Forces and potentials from energy bounds for ¹Σg⁺, ³Σu⁺ and ¹Σu⁺ in Li₂⁴⁺ beside a charge −1 (line, R = 0.6 bohr)

Two electrons move in the continuum around fixed point charges: Li(1), X and Li(2) lie on a line in that order, with spacing R, where R = 0.6. In atomic units Ĥ = h₁ + h₂ + 1/r₁₂, with h = −∇²/2 − 3/r_Li(1) + 1/r_X − 3/r_Li(2). Energies omit the Coulomb energy among the centres, −2·3/0.6 + 9/1.2 = −2.5. The point group is D∞h, of whose rotations about the z axis only multiples of 45° are used to sort the states. In each of the sectors ¹Σg⁺ (totally symmetric), ³Σu⁺ (transforming like z) and ¹Σu⁺, the levels are E₀ ≤ E₁ ≤ …, with each multiplet counted once. What does an enclosure of E₀ prove about the exact state?

Bounds are rounded outwards (lower ones and ρ down, upper ones up), and the factor 2λ + 2c − s is rounded up. Relative widths come from the printed numbers.

Certified lower bounds on the levels of h include −5.809 (1σg), −4.911 (1σu), −1.984 (2σg) and −1.654 (2σu). Their sums bound the levels of Ĥ, as the repulsion is positive. Bazley's projection, 1/r₁₂ ≥ (Q r₁₂ Q)⁻¹ with Q spanned by the pairs of 21 orbitals, restores part of it:

sector | some low configurations without repulsion | Bazley's E₀ ≥ | Bazley's E₁ ≥
¹Σg⁺ | (1σg)² −11.618, (1σu)² −9.822, 1σg 2σg −7.793 | −10.510 | −8.605
³Σu⁺ | 1σg 1σu −10.720, 1σg 2σu −7.463, 1σu 2σg −6.895 | −9.968 | −6.996
¹Σu⁺ | 1σg 1σu −10.720, 1σg 2σu −7.463, 1σu 2σg −6.895 | −9.171 | −6.976

A normalized ψ of K correlated Gaussians has λ = ⟨Ĥ⟩ and r = (Ĥ − λ)ψ. Even with half its kinetic energy, h is certified to stay above −10.8. So with T the electrons' kinetic energy and any s > 0, Ĥ + c ≥ (T + s)/2 for c = 21.6 + s/2. Given ρ ≤ E₁ and μ ≥ ⟨r|(Ĥ + c)⁻¹|r⟩, the weighted Temple inequality bounds λ − E₀ by ε = μ(ρ + c)/(ρ − λ). Where Bazley's bound on E₀ is closer, ε is the distance to that. The part χ of ψ orthogonal to the exact state lies above ρ and has ⟨χ|Ĥ − E₀|χ⟩ ≤ ε, so ‖χ‖² ≤ b = ε/(ρ − λ) and ⟨χ|T|χ⟩ ≤ τ = 2ε + (2λ + 2c − s)b. By hydrogen's inequality ⟨χ|1/r|χ⟩ ≤ ‖χ‖‖∇χ‖, its 1/r₁₂ is at most √(bτ), and its Σ1/r over both electrons twice that. For an operator A ≥ 0, √⟨A⟩ obeys the triangle inequality, so the exact mean lies between the two values (√⟨ψ|A|ψ⟩ ± √⟨χ|A|χ⟩)², once the larger is divided by 1 − b. Each step is rounded outwards, with μ covering the rounding of λ, and each ± has one more unit in its last digit for the rounding of the root before it.

¹Σg⁺ has ρ = −8.605, s = 5 and c = 24.1. Some smaller bases give:

K | λ | μ | ε | b | τ | √(T in ψ) ± √τ | exact T
32 | −10.46099 | 0.00113 | 0.00944 | 0.00509 | 0.133 | 2.702 ± 0.366 | [5.4, 9.5]
64 | −10.461384 | 7.52×10⁻⁵ | 0.000628 | 0.000339 | 0.00881 | 2.7016 ± 0.0940 | [6.7, 7.9]
128 | −10.4614087 | 5.81×10⁻⁶ | 0.0000485 | 2.62×10⁻⁵ | 0.000681 | 2.7016 ± 0.0262 | [7.15, 7.45]

At K = 256 (69 s), λ = −10.46141034 and μ = 1.13×10⁻⁶. Rounding up, ε = 0.00000944, b = 0.00000944/1.85641034 = 5.09×10⁻⁶, τ = 2·0.00000944 + 22.28·5.09×10⁻⁶ = 0.000133 and √(bτ) = 2.61×10⁻⁵.

A | mean in ψ | its root ± √(bound in χ) | exact mean | relative width
T | 7.29874 | 2.7016 ± 0.0117 | [7.23, 7.37] | 1.9%
1/r₁₂ | 1.009141 | 1.00456 ± 0.00512 | [0.998, 1.020] | 2.2%
Σ1/r_Li(1) | 3.645156 | 1.90923 ± 0.00724 | [3.617, 3.673] | 1.5%
Σ1/r_X | 3.101640 | 1.76115 ± 0.00724 | [3.076, 3.128] | 1.7%

³Σu⁺ has ρ = −6.996, s = 5 and c = 24.1. Some smaller bases give:

K | λ | μ | ε | b | τ | √(T in ψ) ± √τ | exact T
16 | −9.9515 | 0.00522 | 0.0165 | 0.00559 | 0.164 | 2.994 ± 0.406 | [6.6, 11.7]
32 | −9.95340 | 0.000525 | 0.00304 | 0.00103 | 0.0301 | 2.994 ± 0.175 | [7.9, 10.1]
64 | −9.953581 | 3.86×10⁻⁵ | 0.000224 | 7.58×10⁻⁵ | 0.00222 | 2.9938 ± 0.0473 | [8.68, 9.25]

At K = 128 (19 s), λ = −9.9535933 and μ = 3.88×10⁻⁶. Rounding up, ε = 0.0000225, b = 0.0000225/2.9575933 = 7.61×10⁻⁶, τ = 2·0.0000225 + 23.30·7.61×10⁻⁶ = 0.000223 and √(bτ) = 4.12×10⁻⁵.

A | mean in ψ | its root ± √(bound in χ) | exact mean | relative width
T | 8.96263 | 2.9938 ± 0.0151 | [8.87, 9.06] | 2.1%
1/r₁₂ | 0.752963 | 0.86773 ± 0.00643 | [0.741, 0.765] | 3.2%
Σ1/r_Li(1) | 3.761952 | 1.93958 ± 0.00909 | [3.726, 3.798] | 1.9%
Σ1/r_X | 2.902527 | 1.70368 ± 0.00909 | [2.871, 2.934] | 2.2%

¹Σu⁺ has ρ = −6.976, s = 5 and c = 24.1. Some smaller bases give:

K | λ | μ | ε | b | τ | √(T in ψ) ± √τ | exact T
32 | −9.0102 | 0.00126 | 0.0107 | 0.00527 | 0.155 | 2.741 ± 0.395 | [5.5, 9.9]
64 | −9.010674 | 0.000101 | 0.000851 | 0.000419 | 0.0123 | 2.741 ± 0.112 | [6.9, 8.2]
128 | −9.0107083 | 1.12×10⁻⁵ | 0.0000943 | 4.64×10⁻⁵ | 0.00136 | 2.7411 ± 0.0370 | [7.31, 7.72]

At K = 256 (65 s), λ = −9.0107118 and μ = 2.36×10⁻⁶. Rounding up, ε = 0.0000199, b = 0.0000199/2.0347118 = 9.79×10⁻⁶, τ = 2·0.0000199 + 25.18·9.79×10⁻⁶ = 0.000287 and √(bτ) = 5.31×10⁻⁵.

A | mean in ψ | its root ± √(bound in χ) | exact mean | relative width
T | 7.51352 | 2.7411 ± 0.0171 | [7.42, 7.61] | 2.5%
1/r₁₂ | 1.555733 | 1.24729 ± 0.00730 | [1.537, 1.575] | 2.4%
Σ1/r_Li(1) | 3.48770 | 1.8675 ± 0.0105 | [3.448, 3.527] | 2.3%
Σ1/r_X | 2.84623 | 1.6871 ± 0.0105 | [2.810, 2.882] | 2.5%

The total energy E is E₀ ∈ [λ − ε, λ] plus the centres' own −2.5. The virial theorem gives the force on a uniform stretch, −R dE/dR = E + ⟨T⟩:

state | E | E + ⟨T⟩ | dE/dR | the frame tends to
¹Σg⁺ | [−12.9615, −12.9614] | [−5.7315, −5.5914] | [9.31, 9.56] | shrink
³Σu⁺ | [−12.4537, −12.4535] | [−3.5837, −3.3935] | [5.65, 5.98] | shrink
¹Σu⁺ | [−11.5108, −11.5107] | [−4.0908, −3.9007] | [6.50, 6.82] | shrink

The exact means are ordered (with overlapping ones in braces) as follows.
T: ¹Σg⁺ < ¹Σu⁺ < ³Σu⁺
1/r₁₂: ³Σu⁺ < ¹Σg⁺ < ¹Σu⁺
Σ1/r_Li(1): ¹Σu⁺ < ¹Σg⁺ < ³Σu⁺
Σ1/r_X: {¹Σu⁺, ³Σu⁺} < ¹Σg⁺